Delsarte–Yudin bounds for 36 axes on ℝP¹¹ with the Gaussian core exp(−6r²)

N = 36 undirected axes in ℝ¹² act as classical particles. Two at an angle θ have the distance r = sin θ. The energy E sums exp(−6r²) over all 630 pairs, and E₀ is its minimum.

Bounds are rounded outwards (lower ones down, upper ones up). Gaps come from the printed bounds.

With t = cos²θ, a pair has f(t) = exp(6t − 6). The zonal polynomials of ℝP¹¹ are P₁ = (12t − 1)/11, P₂ = (224t² − 84t + 3)/143, P₃ = (384t³ − 288t² + 48t − 1)/143, P₄ = (12672t⁴ − 14784t³ + 5040t² − 504t + 7)/2431, … By the addition theorem, each structure factor S_k = 1 + (1/18) Σ_pairs P_k(t) is a sum of squares. For h = Σ c_k P_k,
E = 648 c₀ − 18 h(1) + Σ_pairs (f − h) + 18 Σ_(k≥1) c_k S_k,
so E₀ ≥ 648 c₀ − 18 h(1) if h ≤ f and c₁, c₂, … ≥ 0.

Where should h touch f? The uniform moments are ⟨t^j⟩ = 1/12, 1/56, … If S₁ to S_m vanished, a particle's 35 partners would have Σ t^j = 36⟨t^j⟩ − 1 = 2, −5/14, … up to j = m. Rule m, the Gauss or Radau quadrature for these sums, puts w partners at each root t of a polynomial. As f's derivatives are nonnegative, its Hermite interpolant there is an h ≤ f. Each has c_k ≥ 0, and proves E₀ ≥ 18 Σ w f. The last column is the rule's own 1 + Σ w P_(m+1)(t), which no real configuration can make negative. All entries are calculated from the unrounded t and w.
m | polynomial | t (w) | f(t) | lower bound | S_(m+1)
1 | 35t − 2 | 2/35 (35) | 0.003492 | 2.2002 | 0.74
At m = 2, the rule has a root outside (0, 1). Rule 1 has S₃ = 1.2, S₄ = 0.89, S₅ = 1.1, S₆ = 0.98, S₇ = 1.0, and nothing negative up to k = 12, so by duality those degrees add nothing.

The tangent at t = 0.05 is, to 7 decimals,
h = 0.003346 + 0.0200758(t − 0.05)
= 0.0023422 + 0.0200758t
= 0.0040152 + 0.0184028 P₁.
Here f − h = (t − 0.05)² f⁽²⁾(ξ)/2 ≥ 0, h(1) = 0.022418 and E₀ ≥ 2.198.

The best of 1000 numerical descents has, numerically, 36 inequivalent sites, with t from 0.0004 to 0.109. Its verified energy gives 2.2002 ≤ E₀ ≤ 2.2163. Random positions average 3.529, so the correlation energy (the amount that the upper bound saves) is 1.313. Relative to the correlation energy, the gap is 1.2% at degree 1.

Of the remaining gap of 0.0161, Σ (f − h) supplies 92.4% (all shares are uncertified, and from unrounded values). Here the trial's pairs are assigned to the relaxed optimum's nearest shell in t:
r | partners, relaxed | partners, trial | share of gap
0.971 | 35.0 | 35 | 92.4%
The S_k supply 7.6%. Forbidding P_k at degree 1 adds the last column to the relative gap. A 0 means zero within the solvers' tolerance.
k | c_k | relaxed S_k | trial S_k | share of gap | loss
1 | 0.0192 | 0 | 0.0035 | 7.6% | 49%

No slack term can exceed the gap, so a ground state has every r ≥ 0.77 (by interval bounds on the last f − h; the trial's least is 0.944) and S₁ ≤ 0.0161/(18c₁) ≤ 0.047.